Diffusion coefficient of an exclusion process whose hops depend on four neighbours

Each site of an infinite chain is empty (0) or holds a particle (1). Strings of adjacent sites change at these rates:
001001 ⇌ 000101: 1 both ways
001010 ⇌ 000110: 1 both ways
001011 ⇌ 000111: 1 both ways
011000 ⇌ 010100: 1 both ways
011001 ⇌ 010101: 1 both ways
011010 ⇌ 010110: 1 both ways
011011 ⇌ 010111: 3 both ways
101000 ⇌ 100100: 1 both ways
101001 ⇌ 100101: 1 both ways
101010 ⇌ 100110: 1 both ways
101011 ⇌ 100111: 3 both ways
111000 ⇌ 110100: 1 both ways
111001 ⇌ 110101: 3 both ways
111010 ⇌ 110110: 3 both ways
In equilibrium the sites are independent, and 0, 1 have probabilities 1/3, 2/3. Particles are conserved, so there is no gap: if nothing else is conserved, hydrodynamics predicts that a wave of small wave number k relaxes at the rate Dk². Bound the Green–Kubo coefficient D.

Bounds are rounded outwards (lower ones down, upper ones up). Percentages come from the printed bounds, and the one after “at least” is rounded down.

The density is 2/3, and the particle number's variance per site is χ = 2/9. By the Varadhan–Spohn formula, Dχ is the infimum of ΣPc(d + δG)². The sum is over the forward moves, of probability P, rate c and particle displacement d, and δG is the change in any weighted count G of local patterns. G = 0 gives Dχ ≤ (4/729) + (4/729) + (8/729) + (4/729) + (8/729) + (8/729) + (16/729)(3) + (4/729) + (8/729) + (8/729) + (16/729)(3) + (8/729) + (16/729)(3) + (16/729)(3) = 256/729, so D ≤ 128/81.

Upper bounds. Let N count a pattern, with * for any site. Scaling one count optimally removes b²/A, where b = ΣPc·d·δG and A = ΣPc·δG². For G = N(1*111) − N(111*1), the flux Pc, in units of 1/59049, splits by (d, δG) as (1, −1): 4992, (1, 0): 13184, (1, 1): 2432, (1, 2): 128. The distinct gains from a pattern of up to 5 sites that contains no 0, alone or less its mirror image:
G | b | A | D ≤
N(1**11) | −104/6561 | 0.3418 | 1.577
N(1*111) | −128/6561 | 1088/6561 | 1.570
N(1**11) − N(11**1) | −208/6561 | 0.1233 | 1.544
N(1*111) − N(111*1) | −256/6561 | 0.1344 | 1.530
Together, N(1*111) − N(111*1), N(1*11) − N(11*1) and N(1**11) − N(11**1) have A = [[7936,5184,3680], [5184,9936,−2448], [3680,−2448,7280]]/59049 and b = (−256/6561, 0, −208/6561). The weights −A⁻¹b = (0.589, −0.346, −0.157) remove b·A⁻¹b, and give D ≤ 1.500.

Lower bounds. Take other reversible rates a, of either sign, on the same moves, such that forward minus backward rates in a window equal h(window less its last site) − h(window less its first). Then ΣPa·δG = 0 for every G, and Cauchy–Schwarz gives Dχ ≥ (ΣPad)²/Σ(Pa²/c).
With each rule padded to 6 sites, take a = 1 for 001001→000101, 2 for 001010→000110, 1 for 001011→000111, 2 for 011000→010100, 3 for 011001→010101, 2 for 011010→010110, 1 for 011011→010111, 1 for 101000→100100, 2 for 101001→100101, 3 for 101010→100110, 2 for 101011→100111, 1 for 111000→110100, 2 for 111001→110101, 1 for 111010→110110. Then h = [**1*1] + 2[**11*] − 2[**111] − [*1**1] − [*1*1*] + 2[*1*11] + 2[*11**] − 2[*111*] − [1**1*] + [1*1**] + 2[11*1*] − 2[111**], where brackets test a pattern. So Dχ ≥ (8/27)²/(952/2187), and D ≥ 108/119.

Optimizing over all patterns, or all such rates, within a window:
sites | independent choices of a | D ≥ | D ≤ | seconds
2 | – | – | 1.581 | <0.01
3 | – | – | 1.581 | <0.01
4 | – | – | 1.581 | <0.01
5 | – | – | 1.500 | 0.1
6 | 2 | 0.9077 | 1.315 | 0.02
7 | – | – | 1.310 | 0.1
8 | 6 | 1.000 | 1.303 | 0.5
10 | 22 | 1.094 | – | 1

So 1.094 ≤ D ≤ 1.303, a width of 16% of the upper bound. The uncorrelated estimate G = 0 is too high by at least 21%. With the same rates at other densities (a on 8 sites, G on 7):
density | bound from G = 0 | D ≥ | D ≤
2/11 | 0.5902 | 0.5187 | 0.5628
2/5 | 1.152 | 0.8339 | 1.036
6/7 | 1.180 | 0.8473 | 1.015
18/19 | 0.5525 | 0.4727 | 0.5143